A spin glass with local fields on the simple cubic lattice, repeating every 27 sites

The infinite simple cubic lattice consists of the integer points (x, y, z), with metric R² = x² + y² + z². Spins σ = ±1 have H = −Σ J σσ′ − Σ η σ, with bonds on the pairs at R² = 1. The couplings have periods (3,0,0), (0,3,0) and (0,0,3). A cell's sites are a (0,0,0), b (1,0,0), c (2,0,0), d (0,1,0), e (1,1,0), f (2,1,0), g (0,2,0), h (1,2,0), i (2,2,0), j (0,0,1), k (1,0,1), l (2,0,1), m (0,1,1), n (1,1,1), o (2,1,1), p (0,2,1), q (1,2,1), r (2,2,1), s (0,0,2), t (1,0,2), u (2,0,2), v (0,1,2), w (1,1,2), x (2,1,2), y (0,2,2), z (1,2,2), A (2,2,2). Two letters name a bond, which may cross into the next cell. Unless listed, J = 1 and η = 0.

Sample 1: J = −1 on aj, eh, ew, fx, gh, gp, js, lo, nq, nw, ox, st, su, xA; η = −1 on d, l; η = 1 on s; η = −2 on x; η = 2 on f, g, i, j.
Sample 2: J = −1 on jm, pr, qz; η = −1 on x, z; η = 1 on g, m, n, p, v; η = −2 on h, o, s; η = 2 on c, y.
Sample 3: J = −1 on bh, dg, iA, nw, sy, tu, ux, uA; η = −1 on j, w; η = 1 on b; η = −2 on d, i, l, o, p, A; η = 2 on r, v.
Sample 4: J = −1 on ac, df, dm, hq, jm, kl, lr, lu, rA, sv; η = 1 on d; η = −2 on o, r, v; η = 2 on k.

Bound each sample's ground-state energy per cell, E₀, over all configurations of the infinite lattice.

Per cell, E = −S + 2W, where S is the sum of the strengths |J| and |η|, and W is that sum over the broken (positive) terms. A loop with a negative product of J, or a path [a…b] with a negative product of J and its two end fields, must break one of these terms. If such loops and paths are weighted so that those through each term add to at most its strength, their total weight is at most W. Those tried here repeat no letter, paths have at most 6 terms, and loops must close in the infinite lattice.

Sample 1 has S = 94. Its shortest candidates have 3 terms ([df], [dg], [jl], [js]), and the best weights give W ≥ 3. Breaking jl, js, d in every cell (a single letter is a field) would pay for these, but gives admj no break. Allowing up to 4, 5 terms (51, 126 candidates) gives 79/5, 16.
The certificate puts weight 1 on [dg], [js], [jl], admj, abhg, acus, bewt, cfol, dfxv, efih, girp, mnwv, norq, stzy, wxAz, [iAux]. So E₀ ≥ −94 + 2·16 = −62.
Setting σ = −1 only on w, x breaks aj, eh, gh, gp, js, lo, nq, st, su, tw, ux, vw, vx, wz, d, l, so W = 16 and E₀ = −62. The shortest loops and paths proved 19% of W.

Sample 2 has S = 98. Its shortest candidates have 3 terms ([gh], [mo], [no], [sv], [sy], [vx], [yz]), and the best weights give W ≥ 6. Breaking gh, mo, no, sy, yz, v in every cell would pay for these, but gives admj no break. Allowing up to 4 terms (62 candidates) gives 11.
The certificate puts weight 1 on [gh], [mo], [no], [sy], [vx], [yz], admj, girp, qrAz, [cus], [hqp]. So E₀ ≥ −98 + 2·11 = −76.
Setting σ = +1 on the whole cell breaks jm, pr, qz, h, o, s, x, z, so W = 11 and E₀ = −76. The shortest loops and paths proved 55% of W.

Sample 3 has S = 100. Its shortest candidates have 3 terms ([dv], [iA], [ir], [lr], [or], [pr], [rA], [vw]), and the best weights give W ≥ 5. Breaking dv, iA, vw, r in every cell would pay for these, but gives agys no break. Allowing up to 4 terms (60 candidates) gives 13.
The certificate puts weight 1 on [dv], [ir], [iA], [pr], [vw], agys, bhqk, bcut, dfig, lrAu, nqzw, suxv, [bad]. So E₀ ≥ −100 + 2·13 = −74.
Setting σ = −1 on the whole cell breaks bh, dg, iA, nw, sy, tu, ux, uA, b, r, v, so W = 13 and E₀ = −74. The shortest loops and paths proved 38% of W.

Sample 4 has S = 90. Its shortest candidate has 3 terms ([dv]), and the best weights give W ≥ 1. Breaking dv in every cell would pay for it, but gives aclj no break. Allowing up to 4, 5, 6 terms (31, 57, 432 candidates) gives 35/3, 51/4, 13.
The certificate puts weight 1 on acig, bclk, dgpm, dfxv, ehqn, jknm, jlus, orAx, stwv, [kqr], [olr], [defo], [ktzyv]. So E₀ ≥ −90 + 2·13 = −64.
Setting σ = +1 only on l breaks ac, cl, df, dm, hq, jl, jm, lo, rA, sv, d, k, so W = 13 and E₀ = −64. The shortest loops and paths proved 7.7% of W.

All this took 0.4 s, with the cell's loops and paths already listed.